Quantum Max Cut on a graph with 8 vertices and 14 edges

On 8 qubits, hᵢⱼ = (1 − SWAPᵢⱼ)/2 projects on a singlet. Bound the top eigenvalue λ of Σ hᵢⱼ over the 14 edges 1–2, 1–4, 2–3, 2–5, 2–7, 3–4, 3–6, 3–7, 4–5, 4–6, 5–6, 5–8, 6–7, 7–8.

Bounds are rounded outwards (lower ones down, upper ones up). Percentages come from the printed bounds, and the share of λ that the matching achieves is rounded down.

Any state's score bounds λ from below. A maximum cut, {1,3,5,7} | {2,4,6,8}, misses 3–7, 4–6, and scores 12/2 as a product state. Singlets on the matching 1–4, 2–7, 3–6, 5–8 leave 1/4 on the other edges, and score 4 + 10/4 = 6.5.

From above, a star of d edges has Σh ≤ (d+1)/2, so the positive parts of 2⟨h⟩ − 1 form a fractional matching. Its dual, yᵢ + yⱼ ≥ 1 with y = 1/2 on every vertex, gives λ ≤ (14 + 4)/2 = 9.

Squares of Hermitian operators are nonnegative, and expand by h² = h and {hᵢⱼ, hᵢₖ} = (hᵢⱼ + hᵢₖ − hⱼₖ)/2. Images are under (1 8)(2 5)(3 6)(4 7).
  (4 − 2h₁₂ − 3h₁₄)² = 16 − 9h₁₂ − 12h₁₄ − 3h₂₄, weight 25, 2 images
  (10 − 5(h₁₂ + h₂₃) − 3(h₂₅ + h₂₇))² = 100 − 47.5(h₁₂ + h₂₃) − 31.5(h₂₅ + h₂₇) − 12.5h₁₃ − 7.5(h₁₅ + h₁₇ + h₃₅ + h₃₇) − 4.5h₅₇, weight 15, 2 images
  (9 − 4(h₂₃ + h₃₄ + h₃₇) − 5h₃₆)² = 81 − 30(h₂₃ + h₃₄ + h₃₇) − 35h₃₆ − 8(h₂₄ + h₂₇ + h₄₇) − 10(h₂₆ + h₄₆ + h₆₇), weight 5, 2 images
  (9 − 5h₁₄ − 4h₃₄ − 3(h₄₅ + h₄₆))² = 81 − 40h₁₄ − 34h₃₄ − 27(h₄₅ + h₄₆) − 10h₁₃ − 7.5(h₁₅ + h₁₆) − 6(h₃₅ + h₃₆) − 4.5h₅₆, weight 16, 2 images
  (3 − 2(h₃₄ + h₃₆ + h₄₆))² = 9 − 6(h₃₄ + h₃₆ + h₄₆), weight 33, 2 images
The weighted sum is ≥ 0, with constant 2×25×16 + 2×15×100 + 2×5×81 + 2×16×81 + 2×33×9 = 7796. Dropping non-edges, each coefficient of −h should reach 942:
  1–2, 5–8: 25×9 + 15×47.5 = 937.5, short by 4.5 each
  1–4, 7–8: 25×12 + 16×40 = 940, short by 2 each
  2–3, 5–6: 15×47.5 + 5×30 + 16×4.5 = 934.5, short by 7.5 each
  2–5: 2×15×31.5 = 945
  2–7, 4–5: 15×31.5 + 5×8 + 16×27 = 944.5
  3–4, 6–7: 5×30 + 5×10 + 16×34 + 33×6 = 942
  3–6: 2×5×35 + 2×16×6 + 2×33×6 = 938, short by 4
  3–7, 4–6: 15×7.5 + 5×30 + 5×10 + 16×27 + 33×6 = 942.5
Since h ≤ 1, λ ≤ (7796 + 32)/942 < 8.3100.

Diagonalization certifies 7.88784 ≤ λ ≤ 7.88785. Measured from the lower end, the stars are 14% off and these squares 5.4%. At level k of a hierarchy, a semidefinite program finds the best sum of squares of degree-k polynomials in Paulis or swaps:
  Pauli level 1 (16 moments): λ ≤ 11.0001, 39% off
  swap level 1 (130 moments): λ ≤ 7.8991, 0.14% off
  Pauli level 2 (130 moments): λ ≤ 7.8908, 0.038% off
  swap level 1 plus products of two edges (344 moments, 0.3 s): λ ≤ 7.88785, <0.001% off

Uncertified ⟨h⟩ at swap level 1 (in brackets, the top eigenstate), for one edge of each symmetry class: 0.67 (0.67) on 1–2, 0.76 (0.77) on 1–4, 0.66 (0.66) on 2–3, 0.56 (0.56) on 2–5, 0.50 (0.50) on 2–7, 0.67 (0.66) on 3–4, 0.59 (0.61) on 3–6, 0.12 (0.10) on 3–7. The relaxation puts 7.507 on the 21 pairs within {1…7}, where a total spin ≥ 1/2 allows (7 − 1)(7 + 3)/8 = 7.5. That constraint with its symmetry images gives 7.8971, closing 18% of the gap.

Total spin 4 scores 0. For each lower total spin S, the top eigenvalue, and its bound from swap level 1 with ⟨hS²⟩ = S(S+1)⟨h⟩ imposed:
  S = 3, irrep [7,1], dimension 8 − 1 = 7: x/2 ≈ 3.262, where x⁴ − 16x³ + 89x² − 200x + 148 = 0; bound 3.263
  S = 2, irrep [6,2], dimension 28 − 8 = 20: 5.619; bound 5.684
  S = 1, irrep [5,3], dimension 56 − 28 = 28: 7.206; bound 7.262
  S = 0, irrep [4,4], dimension 70 − 56 = 14: 7.888; bound 7.893
Only S = 0 has a bound reaching λ.

By the printed squares alone, the matching achieves 6.5/8.3100 ≥ 78.2% of λ.